How many bosons? The ground state of the Bose–Hubbard model on an open chain of three sites

The bonds ⟨ij⟩ are 1–2, 2–3. Any number N of bosons have H = −Σ t(bᵢ†bⱼ + bⱼ†bᵢ) + Σ U nᵢ(nᵢ − 1)/2 − μN. Enclose the lowest eigenvalue E₀ for
  (a) t = 1; U = 3; μ = 0
  (b) t = 2; U = 6; μ = −1

Bounds are rounded outwards (lower ones down, upper ones up). Percentages come from the rounded numbers as printed.

(a) For positive ψ and no positive off-diagonal element, the least ratio Hψ/ψ is a lower bound (Barta). For one boson, the hopping maps (5, 7, 5) to (−7, −10, −7), so it gives each boson at least −10/7. The energy is thus at least −(10/7)N plus 3 times the number of pairs that share a site when the bosons are spread evenly. For N = 0, 1, 2, … that is 0, −10/7, −20/7, −30/7, −19/7, −8/7, 3/7, and this convex bound rises from there. Within each sector below, H is written without −μN, and E(N) is its lowest level.

Take N = 3. Use the symmetric wavefunction ψ of the N positions, labelled by the sites' occupations. A hop from a site with n bosons then carries a factor n. No off-diagonal element is positive, so by Perron–Frobenius some ground state is nonnegative and has every symmetry. Up to the site permutation (1 3), the amplitudes (with their weights) are ψ₁ on 300 (2), ψ₂ on 210 (6), ψ₃ on 201 (6), ψ₄ on 120 (6), ψ₅ on 111 (6), ψ₆ on 030 (1). The weight w counts the configurations that share an amplitude, times N!/Π nᵢ!. H is symmetric for the squared norm Σ wψ², and ⟨H⟩ = Σ wψ(Hψ)/Σ wψ². On the amplitudes, H acts as
  (Hψ)₁ = 9ψ₁ − 3ψ₂
  (Hψ)₂ = −ψ₁ + 3ψ₂ − ψ₃ − 2ψ₄
  (Hψ)₃ = −ψ₂ + 3ψ₃ − 2ψ₅
  (Hψ)₄ = −2ψ₂ + 3ψ₄ − 2ψ₅ − ψ₆
  (Hψ)₅ = −2ψ₃ − 2ψ₄
  (Hψ)₆ = −6ψ₄ + 9ψ₆
ψ = (4, 13, 17, 22, 37, 12) gives Hψ = (−3, −26, −36, −46, −78, −24), with ratios of about −0.75, −2, −2.12, −2.09, −2.11, −2. The least gives E(3) ≥ −36/17 ≥ −2.1177, and ⟨H⟩ = (−24 − 2028 − 3672 − 6072 − 17316 − 288)/(32 + 1014 + 1734 + 2904 + 8214 + 144) = −2100/1003 ≤ −2.0937. With μ that is [−2.1177, −2.0937].

Take N = 2. The amplitudes (with their weights) are ψ₁ on 200 (2), ψ₂ on 110 (4), ψ₃ on 101 (2), ψ₄ on 020 (1). Now
  (Hψ)₁ = 3ψ₁ − 2ψ₂
  (Hψ)₂ = −ψ₁ − ψ₃ − ψ₄
  (Hψ)₃ = −2ψ₂
  (Hψ)₄ = −4ψ₂ + 3ψ₄
ψ = (13, 33, 31, 26) gives Hψ = (−27, −70, −66, −54), with ratios of about −2.08, −2.12, −2.13, −2.08. The least gives E(2) ≥ −66/31 ≥ −2.1291, and ⟨H⟩ = (−702 − 9240 − 4092 − 1404)/(338 + 4356 + 1922 + 676) = −7719/3646 ≤ −2.1171. With μ that is [−2.1291, −2.1171].

Take N = 4. The amplitudes (with their weights) are ψ₁ on 400 (2), ψ₂ on 310 (8), ψ₃ on 301 (8), ψ₄ on 220 (12), ψ₅ on 211 (24), ψ₆ on 202 (6), ψ₇ on 130 (8), ψ₈ on 121 (12), ψ₉ on 040 (1). Now
  (Hψ)₁ = 18ψ₁ − 4ψ₂
  (Hψ)₂ = −ψ₁ + 9ψ₂ − ψ₃ − 3ψ₄
  (Hψ)₃ = −ψ₂ + 9ψ₃ − 3ψ₅
  (Hψ)₄ = −2ψ₂ + 6ψ₄ − 2ψ₅ − 2ψ₇
  (Hψ)₅ = −ψ₃ − ψ₄ + 3ψ₅ − ψ₆ − 2ψ₈
  (Hψ)₆ = −4ψ₅ + 6ψ₆
  (Hψ)₇ = −3ψ₄ + 9ψ₇ − 3ψ₈ − ψ₉
  (Hψ)₈ = −4ψ₅ − 2ψ₇ + 3ψ₈
  (Hψ)₉ = −8ψ₇ + 18ψ₉
ψ = (2, 5, 7, 11, 21, 12, 12, 27, 6) gives Hψ = (16, 3, −5, −10, −21, −12, −12, −27, 12), with ratios of about 8, 0.6, −0.71, −0.91, −1, −1, −1, −1, 2. The least gives E(4) ≥ −1, and ⟨H⟩ = (64 + 120 − 280 − 1320 − 10584 − 864 − 1152 − 8748 + 72)/(8 + 200 + 392 + 1452 + 10584 + 864 + 1152 + 8748 + 36) = −61/63 ≤ −0.9682. With μ that is [−1, −0.9682].

Every untreated N is above −2.1171 by the first list. Comparing the intervals, the ground state has N = 2 or 3.

Hence −2.1291 ≤ E₀ ≤ −2.1171, a gap of 0.57% of the trial energy's depth below the vacuum (at 0). Numerically (uncertified) E₀ ≈ −2.1172, so the lower bound has over 99% of the slack.

(b) For one boson, the hopping maps (5, 7, 5) to (−14, −20, −14), so it gives each boson at least −20/7. The energy is thus at least −(13/7)N plus 6 times the number of pairs that share a site when the bosons are spread evenly. For N = 0, 1, 2, … that is 0, −13/7, −26/7, −39/7, −10/7, 19/7, 48/7, and this convex bound rises from there.

Take N = 3. Up to the site permutation (1 3), the amplitudes (with their weights) are ψ₁ on 300 (2), ψ₂ on 210 (6), ψ₃ on 201 (6), ψ₄ on 120 (6), ψ₅ on 111 (6), ψ₆ on 030 (1). Now
  (Hψ)₁ = 18ψ₁ − 6ψ₂
  (Hψ)₂ = −2ψ₁ + 6ψ₂ − 2ψ₃ − 4ψ₄
  (Hψ)₃ = −2ψ₂ + 6ψ₃ − 4ψ₅
  (Hψ)₄ = −4ψ₂ + 6ψ₄ − 4ψ₅ − 2ψ₆
  (Hψ)₅ = −4ψ₃ − 4ψ₄
  (Hψ)₆ = −12ψ₄ + 18ψ₆
ψ = (4, 13, 17, 22, 37, 12) gives Hψ = (−6, −52, −72, −92, −156, −48), with ratios of about −1.5, −4, −4.24, −4.18, −4.22, −4. The least gives E(3) ≥ −72/17 ≥ −4.2353, and ⟨H⟩ = (−48 − 4056 − 7344 − 12144 − 34632 − 576)/(32 + 1014 + 1734 + 2904 + 8214 + 144) = −4200/1003 ≤ −4.1874. With μ that is [−1.2353, −1.1874].

Take N = 2. The amplitudes (with their weights) are ψ₁ on 200 (2), ψ₂ on 110 (4), ψ₃ on 101 (2), ψ₄ on 020 (1). Now
  (Hψ)₁ = 6ψ₁ − 4ψ₂
  (Hψ)₂ = −2ψ₁ − 2ψ₃ − 2ψ₄
  (Hψ)₃ = −4ψ₂
  (Hψ)₄ = −8ψ₂ + 6ψ₄
ψ = (13, 33, 31, 26) gives Hψ = (−54, −140, −132, −108), with ratios of about −4.15, −4.24, −4.26, −4.15. The least gives E(2) ≥ −132/31 ≥ −4.2581, and ⟨H⟩ = (−1404 − 18480 − 8184 − 2808)/(338 + 4356 + 1922 + 676) = −7719/1823 ≤ −4.2342. With μ that is [−2.2581, −2.2342].

Every untreated N is above −2.2342 by the first list. Comparing the intervals, the ground state has N = 2.

Hence −2.2581 ≤ E₀ ≤ −2.2342, a gap of 1.1% of the trial energy's depth below the vacuum (at 0). Numerically E₀ ≈ −2.2344, so the lower bound has over 99% of the slack.